An infinite buckled honeycomb sheet of HgSe, with a cell of 7.9 bohr and model ions

The sheet has two axes of 7.9 bohr at 120°, and each cell holds Hg at (1/3, 2/3, 0.75) and Se at (2/3, 1/3, −0.75), given as two fractions of those axes and a height z in bohr. The atoms are clamped model ions, with Z = 2, r_c = 1 for Hg, and Z = 6, r_c = 0.85 for Se. They repel as point charges, and attract an electron by −Z[erf(2r/r_c + 2) + erf(2r/r_c − 2)]/2r. Electrons, N = 8 per cell, move in all of three-dimensional space with kinetic energy p²/2 and repulsion 1/r (atomic units). Bound the ground-state energy per cell, e, in the limit of large periodic supercells. Then do the same for a second geometry (checkerboard sheet), with N = 8. That sheet has two perpendicular axes of 7 bohr, and each cell holds Hg at (0, 0, 0) and Se at (1/2, 1/2, 0), given as two fractions of those axes and a height z in bohr.

Bounds are rounded outwards (lower ones down, upper ones up). Gaps, percentages and bounds on energy differences come from the printed numbers.

From below. Replace the repulsion by erf(r/s)/r with s = 1.6, which is smaller and has a positive Fourier transform. Its energy then lies above its tangent at any reference charge (Onsager). Neutralize each ion by Gaussian clouds ∝ exp(−r²/w²), with the charges Hg 2 (w = 2.7); Se 6 (w = 1.7). The electrons become independent, and a cloud of charge q adds q erf(r/√(w² + s²))/r to its ion's potential, which makes it short-ranged:

r | 0.5 | 1 | 2 | 3 | 4
Hg | 0.40 | −0.30 | −0.37 | −0.12 | −0.036
Se | 1.4 | −1.4 | −0.68 | −0.14 | −0.023

The constants per cell are −N/(s√π) = −2.821 for the electrons' self-energy, −7.578 for the clouds', and 0.441 from the leftover repulsions Σqq′ erfc(d/√(w² + w′² + s²))/d between sites at distance d. They come from these pairs, at unrounded d:

pair | d | number per cell | energy
Hg–Se | 4.801 | 3 | 0.428
Hg–Hg | 7.900 | 3 | 0.011
Se–Se | 7.900 | 3 | 0.001
others | – | – | 0.001

Neumann walls can only lower the levels, so cut space at a centred slab of thickness 13. Outside it the potential exceeds −0.0035, so nothing there lies below the Fermi level, −0.157. Each screened ion's potential is negative from the walls on, so adding its mirror images lowers the potential inside and makes it periodic. Those bands are certified with 1931 cosine and plane waves, where a Schur complement for the others costs 0.0046, and on 81 k-points, where concavity in k costs 0.014. With both allowances they sum to at least −2.411, and the occupied ones, with all but the farthest waves' part of that complement, are:

band | near k = 0 | sampled range | electrons | energy
1 | −0.615 | −0.615 to −0.603 | 2 | −1.214
2 | −0.192 | −0.258 to −0.192 | 2 | −0.478
3 | −0.164 | −0.214 to −0.164 | 2 | −0.374
4 | −0.164 | −0.173 to −0.157 | 2 | −0.330
The energies total −2.396. Concavity, the farthest waves and rounding take off another 0.015.

From above. Take Bloch orbitals that vanish on the walls (1810 waves, periodic parts frozen around each of 25 k-points). Confining the electric field to the slab can only raise its energy (Thomson), which bounds the electrostatics by an Ewald sum over mirror images, whose cores only repel. The freezing damps exchange at separation r by no more than a factor 1 − (r/18)², and what lies beyond is negative and dropped.

trial state | kinetic | ions and Hartree ≤ | exchange ≤ | e ≤ | time
unpolarized | 3.377 | −11.386 | −2.165 | −10.17 | 7 s

The lower bound depends on the clouds as follows, each with its own s. The sums list the three constants in the order above, and gaps are relative to the trial state's exchange energy.

clouds | s | constants + bands | e ≥ | gap to −10.17, over 2.165 | time
points (w = 0) | 2.4 | −1.881 − 9.403 + 0.035 − 2.290 | −13.54 | 156% | 11 s
Hg 2 (w = 2.7); Se 6 (w = 1.7) | 1.6 | −2.821 − 7.578 + 0.441 − 2.411 | −12.37 | 102% | 13 s

At fixed clouds, s trades two losses, measured here in the best trial state: the dropped repulsion erfc(r/s)/r, mirror images included, and the energy of the density's fluctuations about its mean.

s | dropped repulsion | fluctuations | constants + bands | e ≥
0.72 | 0.182 | 4.26 | −6.269 − 8.674 + 0.291 − 0.573 | −15.23
1.1 | 0.426 | 2.26 | −4.103 − 8.250 + 0.340 − 1.006 | −13.02
1.6 | 0.888 | 1.20 | −2.821 − 7.578 + 0.441 − 2.411 | −12.37
2 | 1.34 | 0.793 | −2.257 − 7.018 + 0.556 − 3.872 | −12.60
2.4 | 1.85 | 0.558 | −1.881 − 6.479 + 0.705 − 5.432 | −13.09

The walls can also be moved in. The spreads are the electrons' uncertified rms z.

slab | potential outside ≥ | e ≥ (Neumann) | spread | e ≤ (Dirichlet) | spread
8 | −0.11 | −12.46 | 1.54 | −10.04 | 1.39
11 | −0.015 | −12.38 | 1.51 | −10.16 | 1.52
13 | −0.0035 | −12.37 | 1.49 | −10.17 | 1.55

So −12.37 ≤ e ≤ −10.17, a gap of 0.275 per electron. Per cell it is 102% of the trial exchange energy and 22% of the upper bound's size. Narrowing the slab to 8 costs 0.09 below and 0.13 above. At s = 1.6 the two losses make up 40.4% and 54.5% of the gap, and the band sum's allowances 0.8%, which leaves 4.3% for the rest.

The second sheet. With s = 1.6 and the clouds Hg 2 (w = 2.8); Se 6 (w = 1.7), the pair terms include 0.532 from 4 Hg–Se at 4.950, 0.023 from 2 Hg–Hg at 7.000 and 0.006 from 2 Se–Se at 7.000. In a slab of 12, the floor outside is −0.0033 and the bands fill to −0.149:

band | parity | near k = 0 | sampled range | electrons | energy
1 | even in z | −0.637 | −0.637 to −0.611 | 2 | −1.247
2 | even in z | −0.197 | −0.304 to −0.197 | 2 | −0.539
3 | even in z | −0.185 | −0.259 to −0.168 | 2 | −0.407
4 | odd in z | −0.192 | −0.192 to −0.149 | 2 | −0.339
The energies total −2.532. Concavity, the farthest waves and rounding take off another 0.025.

trial state | kinetic | ions and Hartree ≤ | exchange ≤ | e ≤ | time
unpolarized | 3.456 | −11.421 | −2.180 | −10.14 | 7 s

clouds | s | constants + bands | e ≥ | gap to −10.14, over 2.180 | time
points (w = 0) | 2.3 | −1.962 − 9.812 + 0.023 − 1.814 | −13.57 | 157% | 2 s
Hg 2 (w = 2.8); Se 6 (w = 1.7) | 1.6 | −2.821 − 7.561 + 0.562 − 2.557 | −12.38 | 103% | 2 s

s | dropped repulsion | fluctuations | constants + bands | e ≥
0.72 | 0.189 | 4.25 | −6.269 − 8.654 + 0.375 − 0.639 | −15.19
1.1 | 0.443 | 2.25 | −4.103 − 8.231 + 0.436 − 1.123 | −13.03
1.6 | 0.929 | 1.19 | −2.821 − 7.561 + 0.562 − 2.557 | −12.38
2 | 1.42 | 0.794 | −2.257 − 7.003 + 0.708 − 4.065 | −12.62
2.4 | 1.97 | 0.561 | −1.881 − 6.466 + 0.899 − 5.688 | −13.14

slab | potential outside ≥ | e ≥ (Neumann) | spread | e ≤ (Dirichlet) | spread
7 | −0.14 | −12.51 | 1.38 | −9.96 | 1.21
10 | −0.015 | −12.39 | 1.36 | −10.13 | 1.36
12 | −0.0033 | −12.38 | 1.34 | −10.14 | 1.39

So −12.38 ≤ e ≤ −10.14, a gap of 0.280 per electron. Per formula unit, the second energy minus the first lies between −2.21 and 2.23, though the upper bounds alone differ by 0.03.